Temple and Schur bounds for Fe₄ as a square

Sites 1, 3, 4 are Fe²⁺ (s = 2); site 2 is Fe³⁺ (s = 5/2). H = Σ J Sᵢ·Sⱼ over 4 bonds (model values, cm⁻¹):
J = 10 on 1–2, 2–3
J = 2 on 1–4, 3–4
Bound E(S), the lowest energy of total spin S, and find the ground state's spin.

Bounds are rounded outwards (lower ones down, upper ones up), and the terms of Schur's sum are rounded up. Errors and differences come from the printed numbers.

With S(…) summing spins, H is H₀ = 10 S(1,3)·S₂ + 2 S(1,2,3)·S₄ plus V = −2 S₂·S₄. If S(1,3) and S(1,2,3) have spins a and b, H₀ has Kambe's levels ε = −5 a(a+1) + 4 b(b+1) + S(S+1) − 49.75. Also −2 S₂·S₄ ≥ −2×(5/2)×2 = −10.

By Weyl, a sector's nth level is at least its nth ε − 10; ρ is this bound for n = 2. Its first Kambe state has ⟨H⟩ = η ≥ E, where each bond of V adds J × projection factors × the dot product of the groups it joins. V's squared elements w to other states follow from 6j symbols, and only nonzero ones are listed. Temple gives E ≥ η − Σw/(ρ − η) if η < ρ. The Schur complement gives E ≥ L if L < ρ and Σ w/(ε − 10 − L) ≤ η − L.

S = 1/2, 9 multiplets: (a, b) = (4, 3/2) at ε = −134, (4, 5/2) at −114, (3, 3/2) at −94, (3, 5/2) at −74, …
  η = −134 − 2×(−1)×(−9/2) = −143, and ρ = −124.
  To (4, 5/2) at −114: w = 2²×2 = 8
  Temple: E ≥ −143 − 8/19 ≥ −143.422.
  Schur: L = −143.413 works, as 8/19.413 ≤ 0.4121 ≤ 0.413.

S = 3/2, 15 multiplets: (a, b) = (4, 3/2) at ε = −131, (4, 5/2) at −111, (3, 1/2) at −103, (3, 3/2) at −91, …
  η = −131 − 2×(−1)×(−3) = −137, and ρ = −121.
  To (4, 5/2) at −111: w = 2²×7 = 28
  Temple: E ≥ −137 − 28/16 ≥ −138.750.
  Schur: L = −138.592 works, as 28/17.592 ≤ 1.5917 ≤ 1.592.

Diagonalization certifies −143.29312 ≤ E(1/2) ≤ −143.29311. Errors from that upper end, relative to η − E ≈ −143 + 143.29311 = 0.29311, with Schur and Ritz keeping the lowest Kambe states exactly:
  Weyl: ≥ −144 (241%)
  Temple: ≥ −143.422 (44%)
  1 state: ≥ −143.413 (41%), ≤ −143 (100%)
  2 states: ≥ −143.29312 (<0.01%), ≤ −143.29311 (<0.01%)
Second-order perturbation theory, −143 − 8/20 ≈ −143.400, is too low by 36% of η − E.

For other spins Weyl gives E(5/2) ≥ −136 from (4, 3/2), E(7/2) ≥ −129 from (4, 3/2), E(9/2) ≥ −100 from (4, 5/2), and no less for the rest. So S = 1/2 is lowest, by between −138.592 + 143.29311 = 4.70111 and −137 + 143.29312 = 6.29312 cm⁻¹.